Exactly solvable pieces for the SU(5) Heisenberg model on a planar tiling (3³; 3⁴; 3⁶.6), J = (1, 1/2, 1, 1)

SU(5) spins, each with five colours, sit on an infinite planar tiling with the polygons (3³; 3⁴; 3⁶.6) around its vertices. Its 2D cell has eleven sites (A1 to A6, B1 to B3, C1, C2), and A4(0,1) is A4 shifted by (0,1) cells. Each cell's 30 bonds form four symmetry classes:
class 1, J₁ = 1: A1–A3, A1–A6, A2–A4, A2–A5, A3–A6, A4–A5 (making triangles)
class 2, J₂ = 1/2: A1–A2, A1–A4(0,1), A2–A6(−1,0), A3–A4(1,0), A3–A5, A5–A6(0,−1) (making hexagons)
class 3, J₃ = 1: A1–C2, A2–C1, A3–C2, A4–C1, A5–C1, A6–C2 (making three-arm stars)
class 4, J₄ = 1: A1–B1, A1–B3(0,1), A2–B1, A2–B2, A3–B1, A3–B2(1,0), A4–B2, A4–B3, A5–B1, A5–B3, A6–B2(1,0), A6–B3(0,1) (making a connected net)
H = Σ J Pᵢⱼ counts each bond once, and Pᵢⱼ swaps two sites' colours. Bound the ground-state energy per site, e.

Decimal bounds are rounded outwards (lower ones down, upper ones up). Gaps and percentages come from the printed numbers.

Let pₖ be the mean of ⟨P⟩ over class k. The classes have 6/11, 6/11, 6/11 and 12/11 bonds per site, so e = (6/11)p₁ + (3/11)p₂ + (6/11)p₃ + (12/11)p₄. An operator inequality on a small piece, averaged over its symmetry copies, constrains p₁, p₂, p₃ and p₄ in any state. Minimizing e under such constraints gives a lower bound. A piece's sites are numbered as listed. The sum C of all swaps within a set equals Σ (column − row) over the boxes of its Young diagram, which has at most five rows, and subsets' diagrams combine by the Littlewood–Richardson rule. Diagrams are given by row lengths, in the order of the C terms.

Single bonds allow −1 ≤ p₁, p₂, p₃, p₄ ≤ 1, so e ≥ −27/11, with the optimum p = (−1, −1, −1, −1).

Stars.
(a) On the five-arm star {A1, A3, A6, B1, C2, B3(0,1)}, P₁₂+P₁₃+P₁₄+P₁₅+P₁₆ = C(1…6) − C(2…6) has minimum −4, at [2,1⁴] [2,1³] (C = −9, −5), and next −3, for example at [2,2,1,1] [2,2,1] (C = −5, −2). Its bonds 1–2, 1–3 (class 1), 1–5 (class 3) and 1–4, 1–6 (class 4) give 2p₁ + p₃ + 2p₄ ≥ −4, which the last optimum's −5 violates.
(b) On the seven-arm star {A1, A2, A3, A6, B1, C2, A4(0,1), B3(0,1)}, P₁₂+P₁₃+P₁₄+P₁₅+P₁₆+P₁₇+P₁₈ = C(1…8) − C(2…8) has minimum −4, at [2³,1,1] [2³,1] (C = −10, −6), [3,2,1³] [3,2,1,1] (C = −7, −3) and [4,1⁴] [4,1³] (C = −4, 0), and next −3. Its bonds 1–3, 1–4 (class 1), 1–2, 1–7 (class 2), 1–6 (class 3) and 1–5, 1–8 (class 4) give 2p₁ + 2p₂ + p₃ + 2p₄ ≥ −4, which the last optimum's −7 violates.
By p₃ ≥ −1, p₄ ≥ −1, (a) and (b), e = (3/11)p₃ + (6/11)p₄ + (3/22)(2p₁ + p₃ + 2p₄) + (3/22)(2p₁ + 2p₂ + p₃ + 2p₄) ≥ −3/11 − 6/11 − 6/11 − 6/11 = −21/11, now at p = (−1/2, 0, −1, −1).

Simplices gain nothing, as p = (−1/2, 0, −1, −1) still satisfies all 5 inequalities kept for these pieces, which aren't listed here.

Complete multipartite pieces gain nothing, as p = (−1/2, 0, −1, −1) still satisfies all 7 inequalities kept for these pieces, which aren't listed here.

Pieces with weighted inner bonds.
(c) On the triangle {B1, A1, A2}, 2(P₁₂+P₁₃) − P₂₃ = 2C(1…3) − 3C(2,3) has minimum −3, at [1³] [1,1] (C = −3, −1) and [2,1] [2] (C = 0, 1), and next 3, for example at [2,1] [1,1] (C = 0, −1). Its bonds 2–3 (class 2) and 1–2, 1–3 (class 4), counted with their weights, give −p₂ + 4p₄ ≥ −3, which the last optimum's −4 violates.
(d) On the tetrahedron {C1, A2, A4, A5}, 3(P₁₂+P₁₃+P₁₄) − (P₂₃+P₂₄+P₃₄) = 3C(1…4) − 4C(2…4) has minimum −6, at [1⁴] [1³] (C = −6, −3), [2,1,1] [2,1] (C = −2, 0) and [3,1] [3] (C = 2, 3), and next 0. Its bonds 2–3, 2–4, 3–4 (class 1) and 1–2, 1–3, 1–4 (class 3), counted with their weights, give −3p₁ + 9p₃ ≥ −6, which the last optimum's −15/2 violates.
By (a), (b), (c) and (d), e = (9/77)(2p₁ + p₃ + 2p₄) + (15/77)(2p₁ + 2p₂ + p₃ + 2p₄) + (9/77)(−p₂ + 4p₄) + (2/77)(−3p₁ + 9p₃) ≥ −36/77 − 60/77 − 27/77 − 12/77 = −135/77, now at p = (−11/14, 0, −13/14, −3/4).

Trial states give upper bounds.
A group of n sites, antisymmetrized in n colours, has P = −1 inside. Between groups of n and m sites with s colours in common, ⟨P⟩ = s/(nm).
Colour {A1, A3, C2} with 1,2,3, {A2, A4, B2} with 1,2,3, {A5, B1, C1} with 1,4,5 and {A6, B3(0,1)} with 4,5, and repeat in every cell. Then p₁ = (2 × (−1) + 2 × 0 + 2 × 1/9)/6 = −8/27, p₂ = (0 + 1/9 + 4 × 1/3)/6 = 13/54, p₃ = (3 × (−1) + 0 + 2 × 1/9)/6 = −25/54 and p₄ = (4 × (−1) + 3 × 0 + 3 × 1/9 + 2 × 1/3)/12 = −1/4, so e ≤ −41/66 < −0.6212.
Colour {A1, A3, A6, B1, C2} with 1,2,3,4,5, {A2, A4, A5, B2, C1} with 1,2,3,4,5 and {B3} with 1, and repeat in every cell. Then p₁ = −1, p₂ = 1/5, p₃ = −1 and p₄ = (4 × (−1) + 8 × 1/5)/12 = −1/5, so e ≤ −69/55 < −1.2545.
Random colours have e = 27/55, and the second state gains 96/55 on that.

Each row keeps the pieces above it, except in the last column. Gaps run from the exact fractions above to the −69/55 of the second state, relative to that gain.
pieces added | inequalities kept for these pieces (the strongest for each left side) | e ≥ | gap | e ≥ from these and single bonds
single bonds | 8 | −2.4546 | 69% | −2.4546
stars | 37 | −1.9091 | 38% | −1.9091
simplices | 5 | −1.9091 | 38% | −2.4546
complete multipartite pieces | 7 | −1.9091 | 38% | −2.4546
pieces with weighted inner bonds | 188 | −1.7533 | 29% | −2.4546
Of the inequalities kept in all rows together, 233 aren't printed above, as no bound in the table needs them.

So −1.7533 ≤ e ≤ −1.2545. The second state leaves slack 3/5 in (a), 1 in (b), 2 in (c) and 0 in (d). Multiplied by 9/77, 15/77, 9/77 and 2/77, that is 14%, 39%, 47% and 0% of the gap of 192/385. With e ≤ −69/55, the inequalities above force p₁ ≤ 0.650; p₃ ≤ 0.667; p₄ ≤ −0.033. Separable pairs have p₄ ≥ 0, so there are entangled bonds in class 4.

Varying J₂ alone also uses:
  2p₂ + p₃ + 2p₄ ≥ −4, from equal weights on the five-arm star {A1, A2, B1, C2, A4(0,1), B3(0,1)}
  −p₁ + 4p₄ ≥ −3, from weights 2 (1–2, 1–3) and −1 (2–3) on the triangle {B1, A1, A3}
The bound is then a broken line:
J₂ | optimal p | e ≥
0 to 13/14 | (−11/14, 0, −13/14, −3/4) | −135/77
13/14 to 22/17 | (−11/29, −11/29, −23/29, −49/58) | −498/319 − (6/29)J₂
22/17 to 2 | (0, −11/12, −2/3, −3/4) | −13/11 − (1/2)J₂